A waveguide of width 5 with one bulge

x | 0 | 6 | 10 | 16 | 20 | 21 | 24
ceiling | 5 | 5 | 5 | 7 | 4 | 5 | 6
floor | 0 | 1 | 2 | 1 | −1 | 0 | 1

Two hard walls run straight between these heights, and level beyond them. Bound the eigenvalues λₙ of −∇² below the continuum.

Bounds are rounded outwards (lower ones down, upper ones up).

The continuum's edge is π²/25 = 0.3947842. A cross-section of width w costs at least V = π²/w², so the lowest level of −f″ + Vf is a lower bound. Trial states f(x) times the local transverse ground state instead see W = V + (π²(a² + ab + b²)/3 + (a − b)²/4)/w², where a and b are the floor's and ceiling's slopes. So every level of −f″ + Wf is an upper bound (Born–Huang).

x | w | a, b | Ww²
0 to 6 | 5 to 4 | 1/6, 0 | 109π²/108 + 1/144 = 9.968
6 to 10 | 4 to 3 | 1/4, 0 | 49π²/48 + 1/64 = 10.09
10 to 16 | 3 to 6 | −1/6, 1/3 | 37π²/36 + 1/16 = 10.21
16 to 20 | 6 to 5 | −1/2, −3/4 | 67π²/48 + 1/64 = 13.79
20 to 21 | 5 | 1, 1 | 2π² = 19.74
21 to 24 | 5 | 1/3, 1/3 | 10π²/9 = 10.97

At the energy edge − κ², the solution that decays on the left starts with f′/f = κ. By Sturm, a level lies lower exactly if f has a node or ends with f′/f < −κ. In unit steps, integrate with each step's least V at κ = 0.17, and with its largest W at κ = 0. The integration carries unrounded values.

to x | w there | least V | f′/f | largest W | f′/f
1 | 29/6 | 0.395 | 0.170 | 0.427 | 0.032
2 | 14/3 | 0.422 | 0.193 | 0.458 | 0.090
3 | 9/2 | 0.453 | 0.234 | 0.492 | 0.170
4 | 13/3 | 0.487 | 0.286 | 0.531 | 0.258
5 | 25/6 | 0.526 | 0.344 | 0.574 | 0.344
6 | 4 | 0.568 | 0.404 | 0.623 | 0.421
7 | 15/4 | 0.617 | 0.463 | 0.718 | 0.516
8 | 7/2 | 0.702 | 0.540 | 0.824 | 0.614
9 | 13/4 | 0.806 | 0.628 | 0.955 | 0.716
10 | 3 | 0.934 | 0.724 | 1.121 | 0.826
11 | 7/2 | 0.806 | 0.679 | 1.134 | 0.854
12 | 4 | 0.617 | 0.560 | 0.833 | 0.708
13 | 9/2 | 0.487 | 0.440 | 0.638 | 0.564
14 | 5 | 0.395 | 0.326 | 0.504 | 0.433
15 | 11/2 | 0.326 | 0.215 | 0.408 | 0.312
16 | 6 | 0.274 | 0.099 | 0.337 | 0.192
17 | 23/4 | 0.274 | 0.004 | 0.417 | 0.180
18 | 11/2 | 0.299 | −0.065 | 0.456 | 0.204
19 | 21/4 | 0.326 | −0.113 | 0.500 | 0.256
20 | 5 | 0.358 | −0.136 | 0.552 | 0.326
21 | 5 | 0.395 | −0.124 | 0.790 | 0.524
22 | 5 | 0.395 | −0.109 | 0.439 | 0.374
23 | 5 | 0.395 | −0.090 | 0.439 | 0.305
24 | 5 | 0.395 | −0.067 | 0.439 | 0.268

The first ends above −0.17 with no node, so no level is below 0.3658. The second fails to show binding. These and finer steps give these levels, where with V only the first is a bound:

step | levels with V | with W
1 | 0.3687 | unbound
1/4 | 0.3789 | unbound
1/32 | 0.3819 | unbound

Neumann cuts at x = 0 and 24 leave level 1 at or above 0.4412, so no level lies below the edge. The stepped V also has one spurious level.